Rydberg blockade on a king's graph with vacancies (13 atoms), at detuning Δ = 4

13 atoms sit on a square grid of spacing 1 (dots are empty):
  1  .  .  2
  3  4  5  6
  .  7  8  9
 10 11 12 13
A radius of 1.6 blockades 28 pairs. No such pair may be doubly excited. In units of half the Rabi frequency, H = −Σ σˣᵢ − Δk on the allowed configurations, where k counts excited atoms and Δ = 4. Bound the lowest energy E₀.

Bounds, including those on Hψ/ψ, ⟨k⟩ and the cliques' levels, are rounded outwards (lower ones down, upper ones up) unless marked ≈. Widths come from the printed bounds.

Keeping the blockade only inside the cliques {1,3,4}, {2,5,6}, {7,10,11}, {8,9,12,13} enlarges the space, which can only lower the energy. Each clique is then a superatom whose drive grows as √size, with lowest level −(4 + √(16 + 4×4))/2 > −4.829 and −(4 + √(16 + 4×3))/2 > −4.646, so E₀ ≥ −4.829 − 3×4.646 = −18.767.

Off-diagonal elements are ≤ 0, so E₀ ≥ min Hψ/ψ for any ψ > 0 (Barta). The N(k) configurations with k excitations leave at most F(k) atoms free to be excited. Take ψ = 1.2ᵏ. Then Hψ/ψ (last column) is lowest for an excited set that leaves the most free:
k | N | such a set | its free atoms | F | −k/1.2 − 4k − 1.2F ≥
0 | 1 | {} | {1…13} | 13 | −15.6
1 | 13 | {1} | {2,5…13} | 10 | −16.84
2 | 50 | {1,2} | {7…13} | 7 | −18.07
3 | 73 | {1,2,10} | {8,9,12,13} | 4 | −19.3
4 | 35 | {1,2,7,9} | {} | 0 | −19.34
So this ψ gives E₀ ≥ −19.34. From above, ψ = 2.2ᵏ weights the rows by N×4.84ᵏ ≈ 1, 62.9, 1171, 8277, 19,207. The unrounded weights give ⟨k⟩ ≥ 3.623, so E₀ ≤ −(4 + 2/2.2)⟨k⟩ ≤ −17.78.

Now let ψ be any function of k. Barta gives E₀ ≥ −19.18 if every ratio r(k) = ψ(k+1)/ψ(k) has F(k)r(k) ≤ 19.18 − 4k − k/r(k−1). Rounding each down:
  r(0) = 19.18/13 → 1.475
  r(1) = (19.18 − 4 − 1/1.475)/10 → 1.45
  r(2) = (19.18 − 8 − 2/1.45)/7 → 1.4
  r(3) = (19.18 − 12 − 3/1.4)/4 → 1.259
and finally 19.18 − 16 − 4/1.259 ≈ 0.0029 ≥ 0. This is a tridiagonal eigenproblem with squared off-diagonals (k+1)F(k) = 13, 20, 21, 16. Rayleigh's upper bound replaces F(k) by its mean (k+1)N(k+1)/N(k), giving 13, 2²×50/13 ≈ 15.4, 3²×73/50 ≈ 13.1, 4²×35/73 ≈ 7.67.

Or each excited atom brings its own factor:
atoms | neighbours | factor | true occupation ≈
1 | 1: {3,4} | 1.59 | 0.42
2 | 2: {5,6} | 1.74 | 0.62
10 | 10: {7,11} | 1.74 | 0.69
3 | 3: {1,4,7} | 1.59 | 0.31
13 | 13: {8,9,12} | 1.43 | 0.51
6 | 6: {2,5,8,9} | 1.48 | 0.19
11 | 11: {7,8,10,12} | 1.48 | 0.19
4 | 4: {1,3,5,7,8} | 1.45 | 0.15
9 | 9: {5,6,8,12,13} | 1.25 | 0.14
12 | 12: {7,8,9,11,13} | 1.25 | 0.19
5 | 5: {2,4,6,7,8,9} | 1.35 | 0.09
7 | 7: {3,4,5,8,10,11,12} | 1.35 | 0.03
8 | 8: {4,5,6,7,9,11,12,13} | 1.04 | 0.04
Of the 172 configurations, none is worse than the first of these three:
  {2,10} excited, {1,3,4,8,9,12,13} free: −8 − 2/1.74 − 2×1.59 − 1.45 − 1.04 − 2×1.25 − 1.43 ≥ −18.750
  {2,3,10} excited, {8,9,12,13} free: −12 − 2/1.74 − 1/1.59 − 1.04 − 2×1.25 − 1.43 ≥ −18.749
  {1,2,10} excited, {8,9,12,13} free: −12 − 1/1.59 − 2/1.74 − 1.04 − 2×1.25 − 1.43 ≥ −18.749
So E₀ ≥ −18.750, against −19.34 with one factor.

Barta's and Rayleigh's bounds, each optimized separately, with parameters counted after symmetry and widths relative to the 2.135 that driving provably gains below −16:
  ψ(k), from the two tridiagonal eigenvalues (4 parameters): [−19.1780, −17.7959], 65%
  a factor per excited atom (13 parameters): [−18.7422, −18.0658], 32%
  × a function of k (16 parameters): [−18.6847, −18.0667], 29%
  × a factor per free atom (25 parameters): [−18.2604, −18.1314], 6.0%
  × pair factors at distance 2 in the blockade graph (51 parameters): [−18.2159, −18.1324], 3.9%
  eigenvector (all 172 configurations): [−18.1351, −18.1350]

With 51 parameters, the ψ found by minimizing ⟨H⟩ has min Hψ/ψ ≈ −20.39, while Barta's best ψ has ⟨H⟩ ≈ −18.1239.

Eigenvectors also give E₀ ≥ −17.2464 at Δ = 3.75 and −19.0335 at 4.25. By concavity in Δ, the ground state's ⟨k⟩ lies between 4(18.135 − 17.2464) = 3.5544 and 4(19.0335 − 18.135) = 3.594. So a measurement finds one of the 35 maximum independent sets with probability ≥ ⟨k⟩ − 3 ≥ 0.5544 (numerically 0.64).